Second-order bounds on the dipole moment μ_y of 1-methylimidazole

1-Methylimidazole, C₄H₆N₂, has the SMILES Cn1ccnc1, whose order numbers its heavy atoms. Its heavy atoms are held planar, with these (x, y, z) in Å and their images under x → −x: C1 (0, 0.21, 1.68), N2 (0, 0.10, 0.23), C3 (0, −1.06, −0.52), C4 (0, −0.66, −1.83), N5 (0, 0.72, −1.92), C6 (0, 1.14, −0.67), H on C1 (−0.89, 0.74, 2.03), H on C1 (0, −0.79, 2.11). The other hydrogens lie on the outer bisectors, with C–H = 1.09 Å. π means odd in x. Ĥ is the Coulomb Hamiltonian of 8 π electrons (36 more are frozen) in 7 orbitals: π₁² π₂² π₃² π₄² of Hartree–Fock (RHF) in cc-pVDZ, and the 3 virtual π combinations closest to the STO-3G space. Its rounded integrals define a finite-basis problem, not the continuum one. Energies are in Eh, with totals counted from E(RHF) = −263.864 Eh. The Fock levels are π₁ −0.644 (33% on C1), π₂ −0.545 (20% on H), π₃ −0.376 (40% on N5), π₄ −0.311 (36% on C3), π₅ 0.276 (39% on C6), π₆ 0.348 (42% on C4) and π₇ 0.622 (50% on H). Percentages are uncertified weights of orbitals on atoms (all H together) and, below, of vectors in excitations i → a of the RHF determinant (only the largest are listed).

ψ is the lowest of 490 ¹A′ states (in Cs), and A is the dipole moment μ_y, Σqy over all charges q, about the centre of nuclear charge (in D). Operators are projected on these states. Enclose ⟨A⟩ in ψ with a width quadratic in the error of the trial states φ: configuration interaction truncated by excitation rank. A sharp floor under the second level may be used. Bounds are rounded outwards. Widths are taken from the printed bounds; other table entries, intermediate steps and diagnostics use unrounded values.

As exceptions, shares of the width and ratios quoted in the text come from the printed numbers. The bound s on the sine of φ's angle to ψ is rounded up.

The one-electron matrix of A has the rounded eigenvalues −5.19, −3.5, −3.13, −0.38, −0.16, 3.57, 5.48, and the frozen electrons add 2.34. Filling the unrounded ones from either end with 4 pairs gives A₋ = −22.1 ≤ A ≤ A₊ = 19.4. The second ¹A′ level (28% π₃ → π₅), rounded down, is β = 0.263. A verified Cholesky factorization of Ĥ − β plus a rank-one term proves that only ψ lies below it (this step needs the whole matrix, and is not timed below). Let E and a be the means in φ, r = (Ĥ − E)φ, σ = ‖r‖ and f = (A − a)φ. By Temple and Eckart, the sine of φ's angle to ψ is at most s = σ/√(σ² + (β − E)²).

For x ⊥ φ, subtracting [Ĥ, |x⟩⟨φ| − |φ⟩⟨x|] from A leaves ⟨A⟩ unchanged since ψ is an eigenstate (the hypervirial theorem). In φ, the mean becomes a′ = a − 2⟨r, x⟩ and the spread ρ = ‖f − Kx‖, where K is Ĥ − E projected off φ. Splitting ψ along and across φ then puts ⟨A⟩ between a′ ∓ 2sρ + s²(A∓ − a′ ∓ 2σ‖x‖), and solving Kx ≈ f removes the term linear in s.

CISDTQ has E = −0.0590 and σ = 0.006935, so s = 0.006935/√(0.006935² + 0.3220²) ≈ 0.0216. It has a = −0.8957, ‖f‖ = 4.627 and ⟨r, f⟩ = 2.19×10⁻⁵. On f, K has mean 0.55101 and root mean square 0.58617, so the best multiple is x = (0.55101/0.58617²) f = 1.60 f, with ρ = 4.627×√(1 − (0.55101/0.58617)²) ≈ 1.58. With x minimizing ρ among m vectors f, Kf, …:
m | ms | ρ | ‖x‖ | a′ | 2sρ | lower | upper
0 | – | 4.63 | 0 | −0.8957 | 0.199 | −1.11 | −0.68
1 | 0.9 | 1.58 | 7.42 | −0.8958 | 0.0680 | −0.98 | −0.81
2 | 3 | 0.452 | 9.28 | −0.8958 | 0.0195 | −0.926 | −0.866
4 | 5 | 0.161 | 9.51 | −0.8958 | 0.00695 | −0.913 | −0.879
8 | 7 | 0.0138 | 9.58 | −0.8958 | 0.000595 | −0.907 | −0.885
16 | 11 | 0.000103 | 9.58 | −0.8958 | 4.43×10⁻⁶ | −0.906 | −0.886

At m = 8 the bounds are −0.8958 − 0.000595 − 0.000464×(21.20 + 0.13) and −0.8958 + 0.000595 + 0.000464×(20.30 + 0.13). The two terms in ρ are then 5.4% of the width, against 93% at m = 0. The last x is 56% π₄ → π₅, 22% π₃ → π₆ and 4.7% π₃ → π₅, and its largest contributions to a′ − a are −6.1×10⁻⁵ (π₁ π₂ π₃ π₄² → π₅² π₆² π₇), −4.4×10⁻⁵ (π₂² π₃ π₄² → π₅² π₆² π₇) and 2.5×10⁻⁵ (π₁ π₃² π₄² → π₅² π₆² π₇).

Diagonalization gives −0.896, from which these errors are counted. Each row uses the first m within 15% of its best width, and the last column divides its width by 0.0382, the distance from RHF's −0.8576 to the uncertified true −0.8958 (A₋ or A₊ marks a bound no better than that):
φ | dimension | σ | s | error of a | of the last a′ | width at m = 0 | m used | lower | upper | relative width
RHF | 1 | 0.242 | 0.677 | 0.038 | 0.0030 | 34 | 2 | −15 | 13 | 730
CISD | 91 | 0.0623 | 0.191 | 0.0015 | 0.00032 | 5.2 | 4 | −1.8 | 0.0 | 47
CISDT | 255 | 0.0597 | 0.184 | 0.0013 | 0.00039 | 4.9 | 4 | −1.8 | 0.0 | 47
CISDTQ | 420 | 0.00693 | 0.0216 | 6.0×10⁻⁵ | 6.3×10⁻⁷ | 0.43 | 8 | −0.907 | −0.885 | 0.58
CISDTQ5 | 480 | 0.00605 | 0.0188 | −6.7×10⁻⁶ | 1.5×10⁻⁶ | 0.37 | 8 | −0.904 | −0.888 | 0.42

From CISD to CISDTQ5, s falls 10-fold, the plain width 14-fold and the corrected one 110-fold. The RHF value, −0.8576, is first excluded by CISDTQ, and CISDTQ5 proves that correlation in this space lowers ⟨A⟩ by 0.030 to 0.047 D. ⟨A⟩ is negative, as CISDTQ is the first to prove. Of the uncertified shift, −0.0382, changes of occupation (chiefly π₂ −0.022, π₃ −0.035, π₄ −0.059, π₅ +0.063 and π₆ +0.054) supply −0.0450. The other 0.0068 is off-diagonal, A_pq times the density matrix, with its largest terms from π₄–π₅ (2×2.63×(−0.00416) ≈ −0.022), π₂–π₃ (2×0.662×0.0127 ≈ 0.017) and π₃–π₅ (2×0.740×(−0.0101) ≈ −0.015).

Changing C1–N2 from 1.45 Å (moving its two sides rigidly), with new orbitals, CISDTQ5 gives:
C1–N2 | RHF | range | s | m | ρ | a′ | lower | upper
1.30 Å | −0.926 | [−22, 19.4] | 0.019 | 8 | 0.016 | −0.963 | −0.972 | −0.955
1.60 Å | −0.804 | [−22.2, 19.4] | 0.019 | 8 | 0.013 | −0.842 | −0.851 | −0.834
1.70 Å | −0.77 | [−22.2, 19.4] | 0.019 | 8 | 0.012 | −0.808 | −0.817 | −0.800

So ⟨A⟩ rises at each step from 1.30 Å to 1.70 Å.